Choosing moments to bound the energy of a seven-site cluster with nine bonds in the attractive Hubbard model

The seven sites have one orbital each, and the nine bonds are 1–2–…–7, 1–4, 1–7 and 3–7. The Hamiltonian is H = −t Σ hᵢⱼ + U Σ nᵢ↑nᵢ↓, where hᵢⱼ = Σσ (c†ᵢσ cⱼσ + h.c.) hops along a bond. Here t = −1 and U = −4, so energies are in units of |t|.

E₀ is the lowest energy of this finite lattice model with seven electrons. Which of 12 families of constraints raise a lower bound on it most?

Bounds are rounded outwards (lower ones down, upper ones up). Unless stated otherwise, gaps and percentages come from the printed numbers.

The one-electron levels are −2.549, −1.618, −0.259, 0, 0.618, 1.134 and 2.674, so seven free electrons leave an open shell, with one in the orbital at 0, at a total of −8.85. With the interaction, the best determinant found gives E₀ ≤ −16.6354, and a Lanczos vector of spin 1/2 over 1225 determinants gives E₀ ≤ −17.3994. Their difference, 0.7640, serves as the correlation energy.

A ground state chosen with total Sᶻ = ½ makes the matrix ⟨A†B⟩ positive semidefinite for A, B in any list of operators, and has ⟨A†(Σnᵢ − 7)⟩ = ⟨A†(Sᶻ − ½)⟩ = 0, so the least ⟨H⟩ under these conditions is a lower bound. The first list has 1, cᵢσ, nᵢ, nᵢ↑nᵢ↓, cᵢ↑cᵢ↓, the spins Sᵢ and their adjoints. Averaging over the four permutations of the sites that preserve H leaves 133 unknown moments, and the bound is −20.8517, which up to rounding is the free value plus U for three pairs. No state has the optimal moments found. They make site 5 empty, single and double with probabilities p₀ = 0.542, p₁ = 0.000 and p₂ = 0.458, for which Cauchy–Schwarz limits √(⟨h₄₅⟩² + ⟨h₅₆⟩²) to √(8p₁)(√p₀ + √p₂) = 0.00, yet they have √(1.512² + 1.061²) = 1.85.

At site 1 the equations of motion are
  [c₁↑, H] = c₂↑ + c₄↑ + c₇↑ − 4n₁↓c₁↑,
  [n₁↓c₁↑, H] = −4n₁↓c₁↑ + (n₁↓c₂↑ − S⁻₁c₂↓ + c†₂↓c₁↑c₁↓) + (n₁↓c₄↑ − S⁻₁c₄↓ + c†₄↓c₁↑c₁↓) + (n₁↓c₇↑ − S⁻₁c₇↓ + c†₇↓c₁↑c₁↓).
They suggest some of these 12 candidates, each taken together with adjoints, spin-rotated images and i ↔ j:
- Hubbard operators: nᵢ↓cᵢ↑ on the 7 sites
- hops: Σσ c†ᵢσ cⱼσ on the 9 bonds
- triplet pairs: cᵢ↑cⱼ↑ on the 9 bonds
- spin-dressed electrons: Sᶻᵢcⱼ↑ + S⁻ᵢcⱼ↓ on the 9 bonds
- charge-dressed electrons: nᵢcⱼ↑ on the 9 bonds
- pair-dressed holes: c†ⱼ↓cᵢ↑cᵢ↓ on the 9 bonds
- spin twists: Sᵢ×Sⱼ on the 9 bonds
- assisted hops: Σσ (nᵢ,−σ − ½)c†ᵢσ cⱼσ on the 9 bonds
- distant charge dressings: nᵢcₖ↑ on the 10 pairs i, k two bonds apart
- distant pair dressings: c†ₖ↓cᵢ↑cᵢ↓ on the 10 pairs i, k two bonds apart
- two-site density matrices: ρ ⪰ 0 on the 9 bonds
- three-site density matrices: ρ ⪰ 0 on the 15 connected triples

Each round tries every candidate left. The table gives the share of the remaining gap that it closes, and the best is kept. A row ends when its family is kept. We stop after six rounds. Figures for sets whose bounds aren't printed use unrounded values.

candidate | round 1 | round 2 | round 3 | round 4 | round 5 | round 6
Hubbard operators | 68%
hops | 21% | 0% | 0.1% | 0% | 0% | <0.1%
triplet pairs | 0% | 0% | 0% | 0.1% | 0% | 0%
spin-dressed electrons | 36% | 9% | 13% | 14% | 14% | 17%
charge-dressed electrons | 0% | 28% | 10% | 25%
pair-dressed holes | 0% | 14% | 20%
spin twists | 0% | 0% | 0% | 0% | <0.1% | 0%
assisted hops | 35% | 0.1% | 0.3% | 0% | 0% | 0%
distant charge dressings | <0.1% | 26% | 11% | 13% | 22%
distant pair dressings | 0% | 25% | 16% | 20% | 19% | 29%
two-site density matrices | 36% | 7% | 0% | 0% | 0% | 0%
three-site density matrices | 61% | 50%

round | added | moments | largest block | seconds for the kept set | E₀ ≥ | gap/correlation energy
1 | Hubbard operators | 187 | 11 | 0.1 | −18.5095 | 145%
2 | three-site density matrices | 970 | 11 | 1.9 | −17.9572 | 73%
3 | pair-dressed holes | 1058 | 15 | 1.5 | −17.8479 | 59%
4 | charge-dressed electrons | 1228 | 22 | 2.7 | −17.7376 | 44%
5 | distant charge dressings | 1536 | 28 | 3.5 | −17.6648 | 35%
6 | distant pair dressings | 1860 | 36 | 5.6 | −17.5886 | 25%

The charge-dressed electrons work together with the Hubbard operators: they raise the bound by under 0.001 in round 1, but by 0.310 in round 2. Once the Hubbard operators are in, the gain from two-site density matrices falls from 1.253 to 0.076. Leaving one family out of the final set multiplies its gap by 2.5 (Hubbard operators), 1.24 (three-site density matrices), 1.38 (pair-dressed holes), 1.43 (charge-dressed electrons), 1.45 (distant charge dressings) and 1.40 (distant pair dressings).

Here are some uncertified moments of the optima found, beside the symmetry-averaged trial state's. Spin correlations are left out where the energy needn't fix them yet.

moment | round 1 | round 2 | round 6 | trial state
⟨n₁⟩ | 1.012 | 1.091 | 1.137 | 1.597
⟨n₂⟩ | 1.080 | 1.172 | 1.081 | 0.568
⟨n₄⟩ | 1.001 | 0.890 | 0.878 | 0.659
⟨n₅⟩ | 0.948 | 0.933 | 0.944 | 0.960
⟨n₁↑n₁↓⟩ | 0.400 | 0.390 | 0.431 | 0.686
⟨n₂↑n₂↓⟩ | 0.435 | 0.478 | 0.428 | 0.137
⟨n₄↑n₄↓⟩ | 0.389 | 0.322 | 0.300 | 0.180
⟨n₅↑n₅↓⟩ | 0.349 | 0.344 | 0.338 | 0.325
⟨h₁₂⟩ | −0.872 | −0.772 | −0.791 | −0.824
⟨h₁₄⟩ | −0.700 | −0.727 | −0.657 | −0.612
⟨h₄₅⟩ | −1.031 | −1.078 | −1.070 | −1.120
⟨h₅₆⟩ | −1.071 | −0.991 | −0.973 | −0.978
⟨S₁·S₂⟩ | – | −0.033 | −0.042 | −0.042
⟨S₁·S₄⟩ | – | −0.022 | −0.029 | −0.025
⟨S₄·S₅⟩ | – | −0.069 | −0.067 | −0.064
⟨S₅·S₆⟩ | – | −0.059 | −0.056 | −0.051

The mean occupations per one-electron orbital, each rounded on its own, are:

level | round 1 | round 2 | round 6 | trial state
−2.549 | 1.961 | 1.935 | 1.889 | 1.886
−1.618 | 1.861 | 1.818 | 1.813 | 1.820
−0.259 | 1.325 | 1.441 | 1.363 | 0.893
0.000 | 1.040 | 1.163 | 1.234 | 1.924
0.618 | 0.572 | 0.379 | 0.363 | 0.134
1.134 | 0.208 | 0.192 | 0.226 | 0.213
2.674 | 0.034 | 0.073 | 0.111 | 0.129

With the multipliers checked in interval arithmetic, the families kept give −17.5886 ≤ E₀ ≤ −17.3994. For other values of U, here is the bracket with the first list and Hubbard operators, and the share of it that one more family closes.

U | −8 | −2 | 1 | 2 | 4 | 8 | 16
E₀ ≤ | −28.152 | −12.653 | −7.299 | −6.005 | −4.186 | −2.503 | −1.354
E₀ ≥ | −29.705 | −13.260 | −7.464 | −6.487 | −5.088 | −3.397 | −1.923
hops | 0% | 0% | 0% | 0% | 0% | 0% | 0%
triplet pairs | 0% | 0% | 0% | 0% | 0% | 0% | 0%
spin-dressed electrons | 11% | 10% | 66% | 65% | 57% | 58% | 62%
charge-dressed electrons | 32% | 27% | 25% | 14% | 11% | 9% | 5%
pair-dressed holes | 16% | 16% | 11% | 6% | 4% | 3% | 2%
spin twists | 0% | 0% | 0% | 0% | 0% | 0% | 0%
assisted hops | 11% | 0% | 0% | 0% | 0% | 0% | 0%
distant charge dressings | 24% | 31% | 31% | 18% | 9% | 4% | 1%
distant pair dressings | 21% | 31% | 27% | 13% | 5% | 2% | 0.2%
two-site density matrices | 20% | 2% | 0.2% | 0% | 0% | 0% | 0%
three-site density matrices | 57% | 42% | 37% | 36% | 32% | 35% | 39%